Li²⁺ in a spherical cavity with a screening cloud: local-energy bounds

In atomic units, H = −½∇² − 3/r + 1.5 − (1/18)r² acts in the 3D continuum region r < 3, with ψ = 0 at r = 3. The terms after the first two are the potential of a uniform cloud of charge −3 that fills the ball. Bound E, the lowest level with ℓ = 1, from both sides. Levels are counted within that sector.

Bounds, including intermediate ones, are rounded outwards (lower ones down, upper ones up). Gaps and shortfalls come from the printed numbers.

The terms 1.5 − (1/18)r² are at least 1. Removing the wall at r = 3 lowers every level, to the Coulomb level n = 1 + 1 = 2, so E ≥ −3²/(2·2²) + 1 = −0.1250. The tangent 3/r ≤ (35/32)/r² + 72/35 turns the empty cavity's Bessel order 3/2 into 1/4. That function's first positive zero exceeds 2.78, so E ≥ 2.78²/18 − 72/35 + 1 ≥ −0.6278.

Put r = 3x and write the radial function as r f(x). On 0 < x < 1,
  Hf = [−x f″ − 4f′ − (18 − 27x + 9x³)f]/(18x).
The boundary condition is f(1) = 0. If f > 0 inside, E lies between the extremes of the local energy e = Hf/f (Barta). For e to stay finite, f needs f′(0) = −(9/2)f(0) (the cusp) and f″(1) = −4f′(1).

For f = a₀ + a₁x + a₂x² + a₃x³ that means 9a₀ + 2a₁ = 0, a₀ + a₁ + a₂ + a₃ = 0 and 2a₁ + 5a₂ + 9a₃ = 0, so f = 8 − 36x + 45x² − 17x³ = (1 − x)(8 − 28x + 17x²). It has a zero between 0 and 1/2, since f(1/2) = −7/8, and gives no bound.

Degree 5 allows:
  f = (1 − x)(12 − 42x + 68x² − 52x³ + 15x⁴) = 12 − 54x + 110x² − 120x³ + 67x⁴ − 15x⁵,
  f′ = −54 + 220x − 360x² + 268x³ − 75x⁴,
  f″ = 220 − 720x + 804x² − 300x³,
  18x·Hf = 196x − 1278x² + 3146x³ − 3360x⁴ + 1089x⁵ + 675x⁶ − 603x⁷ + 135x⁸,
  e = (196 − 1082x + 2064x² − 1296x³ − 207x⁴ + 468x⁵ − 135x⁶)/(216 − 756x + 1224x² − 936x³ + 270x⁴).
Expand both polynomials in x^j(1 − x)^(6 − j):
j | numerator | denominator | ratio
0 | 196 | 216 | 0.91
1 | 94 | 540 | 0.17
2 | −406 | 684 | −0.59
3 | 60 | 720 | 0.08
4 | 409 | 486 | 0.84
5 | 188 | 144 | 1.31
6 | 8 | 18 | 0.44
The denominators are positive, so f has no other zero and e is a weighted mean of the ratios. Rows 2 and 5, rounded outwards, prove −0.60 ≤ E ≤ 1.31. Subdivision sharpens that to 0.15 ≤ E ≤ 0.91, with e least near x = 0.43.

Degree 8 does better:
  f = (1 − x)(46 − 161x + 305x² − 386x³ + 342x⁴ − 205x⁵ + 74x⁶ − 12x⁷) = 46 − 207x + 466x² − 691x³ + 728x⁴ − 547x⁵ + 279x⁶ − 86x⁷ + 12x⁸,
  f′ = −207 + 932x − 2073x² + 2912x³ − 2735x⁴ + 1674x⁵ − 602x⁶ + 96x⁷,
  f″ = 932 − 4146x + 8736x² − 10940x³ + 8370x⁴ − 3612x⁵ + 672x⁶,
  18x·Hf = 308x − 1539x² + 4222x³ − 8018x⁴ + 10242x⁵ − 7552x⁶ + 1473x⁷ + 2385x⁸ − 2187x⁹ + 774x¹⁰ − 108x¹¹,
  e = (308 − 1231x + 2991x² − 5027x³ + 5215x⁴ − 2337x⁵ − 864x⁶ + 1521x⁷ − 666x⁸ + 108x⁹)/(828 − 2898x + 5490x² − 6948x³ + 6156x⁴ − 3690x⁵ + 1332x⁶ − 216x⁷).
Expand both polynomials in x^j(1 − x)^(9 − j):
j | numerator | denominator | ratio
0 | 308 | 828 | 0.3720
1 | 1541 | 4554 | 0.3384
2 | 4231 | 12114 | 0.3493
3 | 7314 | 19890 | 0.3677
4 | 7736 | 21798 | 0.3549
5 | 5656 | 16488 | 0.3430
6 | 3019 | 8586 | 0.3516
7 | 1083 | 2934 | 0.3691
8 | 210 | 594 | 0.3535
9 | 18 | 54 | 0.3333
Rows 9 and 0 prove 0.3333 ≤ E ≤ 0.3720.

The next level in the sector is Δ ≈ 1.80 higher. Polynomials fitted to flatten e about a numerical solution's energy, checked exactly, give:
degree | lower | upper | gap/Δ | seconds
5 | 0.03 | 0.83 | 0.44 | 0.007
7 | 0.338 | 0.371 | 0.018 | 0.01
9 | 0.35375 | 0.35412 | 2.1e-4 | 0.01
11 | 0.3539355 | 0.3539390 | 1.9e-6 | 0.02
14 | 0.353937285 | 0.353937299 | 7.8e-9 | 0.04

At E ≈ 0.3539 the eigenfunction's series begins 1 − 4.5x + 10.2x² − 15.3x³ + 17.0x⁴ − 14.5x⁵, and f/46 begins 1 − 4.5x + 10.1x² − 15.0x³ + 15.8x⁴ − 11.9x⁵. The printed f of degree 8 has ⟨r⟩ ≈ 1.418, against 1.418 for the eigenfunction (both uncertified). Its bounds are 0.022 Δ apart, while its mean energy is only 2.8e-8 Δ above E (from unrounded values). The comparison bounds fall short of the best upper bound by 0.27 Δ (free atom) and 0.55 Δ (inverse-square tangent).

Local-energy bounds on the lowest level at four values of ℓ:
ℓ | lower | upper
0 | −3.0187 | −3.0186
1 | 0.3539 | 0.3540
2 | 1.4356 | 1.4357
3 | 2.4312 | 2.4313
So E lies above the lowest level of ℓ = 0, and below every level of ℓ = 2 and 3.